Li₃H⁹⁺ as a triangle with a tail: a lower bound from the local energy of a combination of Slater functions

An electron moves around these fixed nuclei, with positions (x, y, z) in bohr:
  1: charge 1 at (0.28, 0, 0)
  2: charge 3 at (−0.76, 0.6, 0)
  3: charge 3 at (−0.76, −0.6, 0)
  4: charge 3 at (1.51, 0, 0)
E is the ground-state energy. In atomic units, without the constant repulsion between the nuclei, H = −∇²/2 + V, where V is the sum over the nuclei of −(charge)/(distance from the nucleus). Write Δ for ∇².
A variational calculation with many Gaussians gives E ≈ −9.744 (computed). The task is to prove a lower bound without a basis set.

Terms that are alike share a coefficient, and are written as sums:
  Σ is over all the nuclei
  Σ_A is over nucleus 1
  Σ_B is over nuclei 2 and 3
  Σ_C is over nucleus 4
  Σ_K is over the pairs (1, 2) and (1, 3), 1.2 apart
  Σ_L is over the pair (2, 3), 1.2 apart
  Σ_M is over the pair (1, 4), 1.2 apart
Inside a sum, a is the electron's distance from the first nucleus and b from the second. So |∇a| = 1 and Δa = 2/a, and c = ∇a·∇b is the cosine of the angle between the directions to the two nuclei. Also r² = x² + y² + z².

For a positive function P, which may have cusps but no kink across a surface, the local energy of φ = P is
  W = Hφ/φ = V − ΔP/(2P).
For any state ψ, integration by parts gives ⟨ψ|H − W|ψ⟩ = ∫|∇ψ − ψ∇φ/φ|²/2 ≥ 0, so E ≥ inf W (Barta's inequality). If P is a linear combination of fixed functions, W ≥ a given bound is one linear constraint on the coefficients for each point, so the best bound comes from linear programs, and needs no integrals. Only a few constraints are active. Adding a multiple of f to P changes W at the rate ((V − W)f − Δf/2)/P. The sum of these rates, weighted by the active constraints' Lagrange multipliers, is the rate at which the best bound starts to change, so it gives the coefficient's sign. The exception is an f that outgrows P far away, as a negative coefficient would then make P negative. Limits are for ε → 0⁺. Where W diverges, the constraint is that its leading coefficient is not negative, and the rates are those of that coefficient. The rates use the printed coefficients. Multipliers and optimized values are only computed. The multipliers add up to 1, apart from those where W diverges, and negligible ones are left out. “Proved” means that P > 0 and W ≥ the bound were verified for all configurations by interval arithmetic on boxes, with 1/r as a coordinate far away, and with each pole bounded through its coefficient. Proved bounds are rounded down, and the gaps and their percentages come from the bounds and E as printed.

Far away, W tends to −k²/2 if P falls off as exp(−kr), so the bound can only approach E if k ≤ √(−2E) ≈ 4.41. Start with equal orbitals on all the nuclei, P = Σ(exp(−4.1a)). At a nucleus, W has a pole with coefficient 4.1/P minus the charge. For one nucleus of each kind:
  nucleus 1: P ≈ 1.021, coefficient 3.016
  nucleus 2: P ≈ 1.015, coefficient 1.039
  nucleus 4: P ≈ 1.007, coefficient 1.071
No pole is negative, and E ≥ −14.4 is proved, which leaves a gap of 4.7 to the computed E. W is lowest at (−0.54, 0, 0), 0.64 from nuclei 2 and 3, which is constraint (1).

Each new term comes from a scan of simple ones, with exponents and constants sized from the variational calculation. Every candidate in turn is added, with all the coefficients roughly optimized, and is set aside if that fails or makes them very large. One of the rest is picked by how close its bound comes to the computed E, with a penalty for a long formula. The other candidates shown are sampled afterwards, favouring those that gain, but leaving out any that beat it or nearly tie. Pairs of the candidates shown are tried too, though some may be skipped. A pair is kept only if it looks clearly better than those tried that include the term picked and have no tiny coefficient. The search also tries dropping a term that it added earlier. These tries are reported only when they are adopted.

Round 1. About 110 candidates are tried for a term βf, including these:
  f = Σ_L((a + b) exp(−2.05a − 2.05b)), Δf = Σ_L((2/a − 4.1(a + b)/a + 2/b − 4.1(a + b)/b − 8.2(1 + c) + 8.405(1 + c)(a + b)) exp(−2.05a − 2.05b)). It outgrows P far away, so β ≥ 0.
  f = Σ_B(a² exp(−4.1a)), Δf = Σ_B((6 − 24.6a + 16.81a²) exp(−4.1a)). It outgrows P far away, so β ≥ 0.
  f = Σ_C(exp(−6a)), Δf = Σ_C((36 − 12/a) exp(−6a)).
  f = x exp(−6√(0.5 + r²)), Δf = (36r²x/(0.5 + r²) + 6r²x/((0.5 + r²)√(0.5 + r²)) − 30x/√(0.5 + r²)) exp(−6√(0.5 + r²)).
  f = Σ_M(b exp(−4.1a)), Δf = Σ_M((2/b − 8.2b/a + 16.81b − 8.2c) exp(−4.1a)). It outgrows P far away, so β ≥ 0.
  f = Σ_L(exp(−2.05a − 2.05b)), Δf = Σ_L((−4.1/a − 4.1/b + 8.405(1 + c)) exp(−2.05a − 2.05b)).
  f = Σ_L(exp(−0.82a − 3.28b) + exp(−3.28a − 0.82b)), Δf = Σ_L((−1.64/a − 6.56/b + 0.6724(17 + 8c)) exp(−0.82a − 3.28b) + (−6.56/a − 1.64/b + 0.6724(17 + 8c)) exp(−3.28a − 0.82b)).
With all the coefficients optimized again:
  f | rate at (1) | best β | bound
  Σ_L((a + b) exp(−2.05a − 2.05b)) | 3.1 | 1.6 | −11.8
  Σ_B(a² exp(−4.1a)) | 1.9 | 1.8 | −12.3
  Σ_C(exp(−6a)) | −0.00032 | no gain (meaning under about 1% of what is left to gain)
  x exp(−6√(0.5 + r²)) | −0.16 | −31 | −13.4
  Σ_M(b exp(−4.1a)) | 0.25 | no gain
  Σ_L(exp(−2.05a − 2.05b)) | 3.1 | 13 | −11.9
  Σ_L(exp(−0.82a − 3.28b) + exp(−3.28a − 0.82b)) | 4.0 | 7.1 | −12.0
Keep Σ_L((a + b) exp(−2.05a − 2.05b)), so that P = Σ(exp(−4.1a)) + β Σ_L((a + b) exp(−2.05a − 2.05b)).
With β = 2, E ≥ −11.9 is proved, which leaves a gap of 2.2.

Round 2. About 110 candidates are tried for a term γf, including these:
  f = Σ_C(a exp(−15a)), Δf = Σ_C((2/a − 60 + 225a) exp(−15a)).
  f = z² exp(−4.1√(0.5 + r²))/(0.5 + r²), Δf = (2/(0.5 + r²) − 28.7z²/((0.5 + r²)√(0.5 + r²)) − 14z²/(0.5 + r²)² + 16.81r²z²/(0.5 + r²)² + 20.5r²z²/((0.5 + r²)²√(0.5 + r²)) + 8r²z²/(0.5 + r²)³) exp(−4.1√(0.5 + r²)).
  f = Σ_M((a − b)² exp(−2.05a − 2.05b)), Δf = Σ_M((4(a − b)/a − 4.1(a − b)²/a − 4(a − b)/b − 4.1(a − b)²/b + 4(1 − c) + 8.405(1 + c)(a − b)²) exp(−2.05a − 2.05b)).
  f = Σ_C(a exp(−6a)), Δf = Σ_C((2/a − 24 + 36a) exp(−6a)).
  f = Σ_K(exp(−2.05a − 2.05b)/(a + b)), Δf = Σ_K((−4.1/(a(a + b)) − 4.1/(b(a + b)) + 8.405(1 + c)/(a + b) − 2/(a(a + b)²) − 2/(b(a + b)²) + 8.2(1 + c)/(a + b)² + 4(1 + c)/(a + b)³) exp(−2.05a − 2.05b)).
With all the coefficients optimized again:
  f | best γ | bound
  Σ_C(a exp(−15a)) | −4.7 | −11.66
  z² exp(−4.1√(0.5 + r²))/(0.5 + r²) | −0.72 | −11.76
  Σ_M((a − b)² exp(−2.05a − 2.05b)) | −1.2 | −10.96
  Σ_C(a exp(−6a)) | 0.59 | −11.73
  Σ_K(exp(−2.05a − 2.05b)/(a + b)) | no gain
Keep Σ_M((a − b)² exp(−2.05a − 2.05b)), so that P = Σ(exp(−4.1a)) + β Σ_L((a + b) exp(−2.05a − 2.05b)) + γ Σ_M((a − b)² exp(−2.05a − 2.05b)).
With γ = −1 and β = 4.3, E ≥ −10.98 is proved, which leaves a gap of 1.2.
At the optimum, the active constraints are:
  (1) (0.33, 0.78, 0), 0.78 from nucleus 1: multiplier 0.76
  (2) (−0.69, 0.42, 0), 0.19 from nucleus 2: multiplier 0.24

Round 3. About 110 candidates are tried for a term δf, including these:
  f = Σ_L(ab exp(−3a − 3b)), Δf = Σ_L((2a/b + 2b/a − 6a(2 + c) − 6b(2 + c) + 2c + 18ab(1 + c)) exp(−3a − 3b)).
  f = Σ_C(a exp(−6a)).
  f = Σ_K((a + b) exp(−2.05a − 2.05b)), Δf = Σ_K((2/a − 4.1(a + b)/a + 2/b − 4.1(a + b)/b − 8.2(1 + c) + 8.405(1 + c)(a + b)) exp(−2.05a − 2.05b)).
  f = Σ_M(ab exp(−3a − 3b)), Δf = Σ_M((2a/b + 2b/a − 6a(2 + c) − 6b(2 + c) + 2c + 18ab(1 + c)) exp(−3a − 3b)).
  f = Σ_L((a − b) exp(−4.1a) + (b − a) exp(−4.1b)), Δf = Σ_L((2/a − 8.2(a − b)/a − 2/b + 8.2(c − 1) + 16.81(a − b)) exp(−4.1a) + (−2/a + 2/b − 8.2(b − a)/b + 8.2(c − 1) + 16.81(b − a)) exp(−4.1b)).
With all the coefficients optimized again:
  f | rates at (1), (2) | weighted sum | best δ | bound
  Σ_L(ab exp(−3a − 3b)) | −0.0082, −0.077 | −0.025 | −18 | −10.73
  Σ_C(a exp(−6a)) | −0.023, −0.000081 | −0.017 | no gain
  Σ_K((a + b) exp(−2.05a − 2.05b)) | 2.1, −0.57 | 1.5 | 0.13 | −10.83
  Σ_M(ab exp(−3a − 3b)) | 0.035, −0.0022 | 0.026 | 6.8 | −10.94
  Σ_L((a − b) exp(−4.1a) + (b − a) exp(−4.1b)) | 0.22, 0.54 | 0.30 | no gain
Some of their pairs, including the one that looked best, as δf + ηg:
  f | g | best δ, η | bound
  Σ_L(ab exp(−3a − 3b)) | Σ_K((a + b) exp(−2.05a − 2.05b)) | −11, 0.070 | −10.71
  Σ_K((a + b) exp(−2.05a − 2.05b)) | Σ_L((a − b) exp(−4.1a) + (b − a) exp(−4.1b)) | 0.57, 0.25 | −10.58
  Σ_L(ab exp(−3a − 3b)) | Σ_M(ab exp(−3a − 3b)) | −15, 2.1 | −10.72
  Σ_L(ab exp(−3a − 3b)) | Σ_L((a − b) exp(−4.1a) + (b − a) exp(−4.1b)) | −19, −0.031 | −10.73
Keep Σ_K((a + b) exp(−2.05a − 2.05b)) and Σ_L((a − b) exp(−4.1a) + (b − a) exp(−4.1b)), so that P = Σ(exp(−4.1a)) + β Σ_L((a + b) exp(−2.05a − 2.05b)) + γ Σ_M((a − b)² exp(−2.05a − 2.05b)) + δ Σ_K((a + b) exp(−2.05a − 2.05b)) + η Σ_L((a − b) exp(−4.1a) + (b − a) exp(−4.1b)).
With η = 0.25, δ = 0.6, γ = −2.5 and β = 1.3, E ≥ −10.6 is proved, which leaves a gap of 0.86.
At the optimum, the active constraints are:
  (1) (−0.43, 0.46, 0), 0.36 from nucleus 2: multiplier 0.59
  (2) (1.4, 0.59, 0.01), 0.60 from nucleus 4: multiplier 0.26
  (3) (−0.63, 0.77, 0), 0.21 from nucleus 2: multiplier 0.15

Round 4. So far k = 4.1. Try other values in P = Σ(exp(−ka)) + β Σ_L((a + b) exp(−0.5ka − 0.5kb)) + γ Σ_M((a − b)² exp(−0.5ka − 0.5kb)) + δ Σ_K((a + b) exp(−0.5ka − 0.5kb)) + η Σ_L((a − b) exp(−ka) + (b − a) exp(−kb)), optimizing the coefficients for each:
  k = 3.1: −12.43
  k = 3.5: −11.23
  k = 3.8: −10.71
  k = 4.1: −10.58
  k = 4.4: −11.45
So k stays at 4.1.

Round 5. About 110 candidates are tried for a term ζf, including these:
  f = Σ_K(exp(−3.28a − 0.82b)), Δf = Σ_K((−6.56/a − 1.64/b + 0.6724(17 + 8c)) exp(−3.28a − 0.82b)).
  f = Σ_K(b² exp(−4.1a)), Δf = Σ_K((6 − 8.2b²/a + 16.81b² − 16.4bc) exp(−4.1a)). It outgrows P far away, so ζ ≥ 0.
  f = Σ_A(a² exp(−6a)), Δf = Σ_A((6 − 36a + 36a²) exp(−6a)).
  f = Σ_L(b² exp(−4.1a) + a² exp(−4.1b)), Δf = Σ_L((6 − 8.2b²/a + 16.81b² − 16.4bc) exp(−4.1a) + (6 − 8.2a²/b + 16.81a² − 16.4ac) exp(−4.1b)). It outgrows P far away, so ζ ≥ 0.
  f = Σ_A(exp(−4.1a)), Δf = Σ_A((16.81 − 8.2/a) exp(−4.1a)).
  f = Σ_K(ab exp(−2.05a − 2.05b)), Δf = Σ_K((2a/b + 2b/a − 4.1a(2 + c) − 4.1b(2 + c) + 2c + 8.405ab(1 + c)) exp(−2.05a − 2.05b)). It outgrows P far away, so ζ ≥ 0.
  f = Σ_B(a² exp(−6a)), Δf = Σ_B((6 − 36a + 36a²) exp(−6a)).
With all the coefficients optimized again:
  f | rates at (1), (2), (3) | weighted sum | best ζ | bound
  Σ_K(exp(−3.28a − 0.82b)) | −0.32, −0.21, −0.44 | −0.31 | −0.73 | −10.43
  Σ_K(b² exp(−4.1a)) | −1.2, −0.17, −0.42 | −0.82 | no gain
  Σ_A(a² exp(−6a)) | −0.046, −0.040, −0.032 | −0.042 | −2.1 | −10.50
  Σ_L(b² exp(−4.1a) + a² exp(−4.1b)) | −2.47, −0.0286, 11.5 | 0.26 | no gain
  Σ_A(exp(−4.1a)) | −0.53, −0.24, −0.22 | −0.41 | −0.68 | −10.38
  Σ_K(ab exp(−2.05a − 2.05b)) | −0.11, 0.019, −0.53 | −0.14 | no gain
  Σ_B(a² exp(−6a)) | 0.19, −0.0016, −0.22 | 0.079 | 0.58 | −10.56
Keep Σ_A(exp(−4.1a)), so that P = Σ(exp(−4.1a)) + β Σ_L((a + b) exp(−2.05a − 2.05b)) + γ Σ_M((a − b)² exp(−2.05a − 2.05b)) + δ Σ_K((a + b) exp(−2.05a − 2.05b)) + η Σ_L((a − b) exp(−4.1a) + (b − a) exp(−4.1b)) + ζ Σ_A(exp(−4.1a)).
With ζ = −0.7, η = 0.2, δ = 0.4, γ = −1.6 and β = 2, E ≥ −10.4 is proved, which leaves a gap of 0.66.

Round 6. About 100 candidates are tried for a term κf, including these:
  f = Σ_K(exp(−2.05a − 2.05b)/(a + b)).
  f = Σ_C(exp(−4.1a)/(1 + a)), Δf = Σ_C((−8.2/(a(1 + a)) + 16.81/(1 + a) − 2/(a(1 + a)²) + 8.2/(1 + a)² + 2/(1 + a)³) exp(−4.1a)).
  f = Σ_L(exp(−2.05a − 2.05b)/(a + b)), Δf = Σ_L((−4.1/(a(a + b)) − 4.1/(b(a + b)) + 8.405(1 + c)/(a + b) − 2/(a(a + b)²) − 2/(b(a + b)²) + 8.2(1 + c)/(a + b)² + 4(1 + c)/(a + b)³) exp(−2.05a − 2.05b)).
  f = Σ_B(a² exp(−4.1a)). It outgrows P far away, so κ ≥ 0.
  f = Σ_K(exp(−4.1a)/(1 + b)), Δf = Σ_K((−8.2/(a(1 + b)) + 16.81/(1 + b) − 2/(b(1 + b)²) + 8.2c/(1 + b)² + 2/(1 + b)³) exp(−4.1a)).
  f = Σ_K((a − b)² exp(−2.05a − 2.05b)), Δf = Σ_K((4(a − b)/a − 4.1(a − b)²/a − 4(a − b)/b − 4.1(a − b)²/b + 4(1 − c) + 8.405(1 + c)(a − b)²) exp(−2.05a − 2.05b)).
  f = y² exp(−6√(0.5 + r²)), Δf = (2 + 36r²y²/(0.5 + r²) + 6r²y²/((0.5 + r²)√(0.5 + r²)) − 42y²/√(0.5 + r²)) exp(−6√(0.5 + r²)).
With all the coefficients optimized again:
  f | best κ | bound
  Σ_K(exp(−2.05a − 2.05b)/(a + b)) | no gain
  Σ_C(exp(−4.1a)/(1 + a)) | −0.51 | −10.30
  Σ_L(exp(−2.05a − 2.05b)/(a + b)) | 0.40 | −10.37
  Σ_B(a² exp(−4.1a)) | no gain
  Σ_K(exp(−4.1a)/(1 + b)) | −0.37 | −10.37
  Σ_K((a − b)² exp(−2.05a − 2.05b)) | no gain
  y² exp(−6√(0.5 + r²)) | −13 | −10.37
Keep Σ_C(exp(−4.1a)/(1 + a)), so that P = Σ(exp(−4.1a)) + β Σ_L((a + b) exp(−2.05a − 2.05b)) + γ Σ_M((a − b)² exp(−2.05a − 2.05b)) + δ Σ_K((a + b) exp(−2.05a − 2.05b)) + η Σ_L((a − b) exp(−4.1a) + (b − a) exp(−4.1b)) + ζ Σ_A(exp(−4.1a)) + κ Σ_C(exp(−4.1a)/(1 + a)).
With κ = −0.5, ζ = −0.9, η = 0.21, δ = 0.4, γ = −0.4 and β = 1.6, E ≥ −10.32 is proved, which leaves a gap of 0.58.

Round 7. About 100 candidates are tried for a term νf, including these:
  f = Σ_B(exp(−4.1a)/(1 + a)), Δf = Σ_B((−8.2/(a(1 + a)) + 16.81/(1 + a) − 2/(a(1 + a)²) + 8.2/(1 + a)² + 2/(1 + a)³) exp(−4.1a)).
  f = Σ_C(a³ exp(−4.1a)), Δf = Σ_C((12a − 32.8a² + 16.81a³) exp(−4.1a)). It outgrows P far away, so ν ≥ 0.
  f = Σ_B(exp(−6a)), Δf = Σ_B((36 − 12/a) exp(−6a)).
  f = Σ_K(ab exp(−3a − 3b)), Δf = Σ_K((2a/b + 2b/a − 6a(2 + c) − 6b(2 + c) + 2c + 18ab(1 + c)) exp(−3a − 3b)).
  f = Σ_C(a² exp(−4.1a)), Δf = Σ_C((6 − 24.6a + 16.81a²) exp(−4.1a)). It outgrows P far away, so ν ≥ 0.
  f = Σ_K(exp(−2.05a − 2.05b)/(a + b)).
With all the coefficients optimized again:
  f | best ν | bound
  Σ_B(exp(−4.1a)/(1 + a)) | −0.14 | −10.211
  Σ_C(a³ exp(−4.1a)) | no gain
  Σ_B(exp(−6a)) | −0.075 | −10.205
  Σ_K(ab exp(−3a − 3b)) | 1.2 | −10.287
  Σ_C(a² exp(−4.1a)) | no gain
  Σ_K(exp(−2.05a − 2.05b)/(a + b)) | no gain
Keep Σ_B(exp(−6a)), so that P = Σ(exp(−4.1a)) + β Σ_L((a + b) exp(−2.05a − 2.05b)) + γ Σ_M((a − b)² exp(−2.05a − 2.05b)) + δ Σ_K((a + b) exp(−2.05a − 2.05b)) + η Σ_L((a − b) exp(−4.1a) + (b − a) exp(−4.1b)) + ζ Σ_A(exp(−4.1a)) + κ Σ_C(exp(−4.1a)/(1 + a)) + ν Σ_B(exp(−6a)).
With ν = −0.075, κ = −0.5, ζ = −0.9, η = 0.2, δ = 0.4, γ = −0.49 and β = 1.58, E ≥ −10.22 is proved, which leaves a gap of 0.48.

In all, P = Σ(exp(−4.1a)) + 1.58 Σ_L((a + b) exp(−2.05a − 2.05b)) − 0.49 Σ_M((a − b)² exp(−2.05a − 2.05b)) + 0.4 Σ_K((a + b) exp(−2.05a − 2.05b)) + 0.2 Σ_L((a − b) exp(−4.1a) + (b − a) exp(−4.1b)) − 0.9 Σ_A(exp(−4.1a)) − 0.5 Σ_C(exp(−4.1a)/(1 + a)) − 0.075 Σ_B(exp(−6a))
gives E ≥ −10.22. The gap is 4.9% of the binding energy, −E.